Necessary and sufficient conditions for the well (1 − r)²/(1 + r)⁵ to bind

In the continuum in three dimensions, H = −∇² − g v(r) (ħ = 1, mass ½), with v(r) = (1 − r)²/(1 + r)⁵. For angular momenta ℓ = 0, 1, 2, 4, 5, 7 and 10, bound the coupling at which the first bound state appears.

Bounds and their coefficients are rounded outwards (lower bounds down, sufficient couplings up). The table of lower bounds and the errors come from the printed numbers.

With t = ln r and λ = ℓ + ½, a sector binds exactly when some w(t), which stands for √r times the radial function, has ∫(w′² + λ²w²) dt < g∫q w² dt, where q = r²v. Hölder's inequality and the sharp Sobolev inequality on the line then require g^p I(p) ≥ C(2λ)^(2p−1), with I(p) = ∫q^p dt and C = p^p Γ(p)²/((p − 1)^(p−1) Γ(2p)) (Glaser–Martin–Grosse–Thirring). p = 1 is Bargmann's condition. Below, y = 1 + r.

I(1) = ∫₁^∞ [1/y² − 5/y³ + 8/y⁴ − 4/y⁵] dy = 1 − 5/2 + 8/3 − 1 = 1/6 ≈ 0.166667, so g ≥ 12λ
I(2) = ∫₁^∞ [1/y³ − 11/y⁴ + 51/y⁵ − 129/y⁶ + 192/y⁷ − 168/y⁸ + 80/y⁹ − 16/y¹⁰] dy = 1/2 − 11/3 + 51/4 − 129/5 + 32 − 24 + 10 − 16/9 = 1/180 ≈ 0.00555556, so g ≥ 30.983λ^(3/2)
I(3) = ∫₁^∞ [1/y⁴ − 17/y⁵ + 130/y⁶ − 590/y⁷ + 1765/y⁸ − 3653/y⁹ + 5336/y¹⁰ − 5500/y¹¹ + 3920/y¹² − 1840/y¹³ + 512/y¹⁴ − 64/y¹⁵] dy = 1/3 − 17/4 + 26 − 295/3 + 1765/7 − 3653/8 + 5336/9 − 550 + 3920/11 − 460/3 + 512/13 − 32/7 = 17/72072 ≈ 0.000235875, so g ≥ 31.252λ^(5/3)
I(4) = 181/16628040 ≈ 0.0000108852, so g ≥ 29.873λ^(7/4)
I(6) = 31/1209916656 ≈ 2.56216×10⁻⁸, so g ≥ 27.478λ^(11/6)
p → ∞ is Hardy's bound. q peaks at r ≈ 6.70, where dq/dr = −r(r − 1)(2 − 7r + r²)/(1 + r)⁶ vanishes, and q ≤ 0.053883 gives g ≥ 18.558λ².

The resulting lower bounds on g are:
ℓ | p = 1 | 2 | 3 | 4 | 6 | ∞
0 | 6.00 | 10.95 | 9.84 | 8.88 | 7.71 | 4.63
1 | 18.0 | 56.9 | 61.42 | 60.7 | 57.7 | 41.7
2 | 30.0 | 122 | 143.9 | 148.48 | 147.4 | 115
4 | 54.0 | 295 | 383 | 415 | 433.0 | 375
5 | 66.0 | 399 | 535 | 590 | 625.6 | 561
7 | 90.0 | 636 | 898 | 1015 | 1104 | 1043
10 | 126 | 1054 | 1573 | 1829 | 2047 | 2046

Any trial w gives a sufficient coupling, the left side's integral over the right's. Calogero's has a kink at r = R, and the Sobolev optimizers are smooth.
ℓ = 0: √min(r/R, R/r) with R = 8 gives 1/0.072092, or 13.9. sech(ln(r/8.9)/2) gives (4/3)/0.116759, or 11.42.
ℓ = 1: min(r/R, R/r)^(3/2) with R = 7.2 gives 3/0.032843, or 91.4. sech²(3 ln(r/7.9)/4) gives (24/5)/0.0773977, or 62.02.
ℓ = 2: min(r/R, R/r)^(5/2) with R = 6.9 gives 5/0.020784, or 241. sech³(5 ln(r/7.5)/6) gives (64/7)/0.0611146, or 149.61.
ℓ = 4: min(r/R, R/r)^(9/2) with R = 6.7 gives 9/0.011833, or 761. sech⁵(9 ln(r/7.1)/10) gives (1536/77)/0.0457068, or 436.5.
ℓ = 5: min(r/R, R/r)^(11/2) with R = 6.7 gives 11/0.0097188, or 1132. sech⁸(11 ln(r/7.1)/16) gives (32768/1105)/0.0467729, or 634.01.
ℓ = 7: min(r/R, R/r)^(15/2) with R = 6.7 gives 15/0.0071533, or 2097. sech⁸(15 ln(r/6.9)/16) gives (98304/2431)/0.0352996, or 1145.6.
ℓ = 10: min(r/R, R/r)^(21/2) with R = 6.7 gives 21/0.0051203, or 4102. sech⁸(21 ln(r/6.8)/16) gives (688128/12155)/0.0256509, or 2208.

A validated node count gives the true thresholds, and relative errors are measured from the middle of its interval. The table has them for the better upper bound and for the best finite p above. Its last columns share out the latter's loss, unless that is negligible, between the two inequalities, in the true state (uncertified).
ℓ | between | upper bound's error | p | its error | Hölder's share | Sobolev's
0 | 11.309 and 11.310 | 0.98% | 2 | 3.2% | 81% | 19%
1 | 61.911 and 61.912 | 0.18% | 3 | 0.79% | 84% | 16%
2 | 149.266 and 149.267 | 0.23% | 4 | 0.53% | 71% | 29%
4 | 435.12 and 435.13 | 0.32% | 6 | 0.49% | 60% | 40%
5 | 633.710 and 633.711 | 0.047% | 6 | 1.3% | 55% | 45%
7 | 1142.21 and 1142.22 | 0.30% | 6 | 3.3% | 53% | 47%
10 | 2183.3 and 2183.4 | 1.1% | 6 | 6.2% | 53% | 47%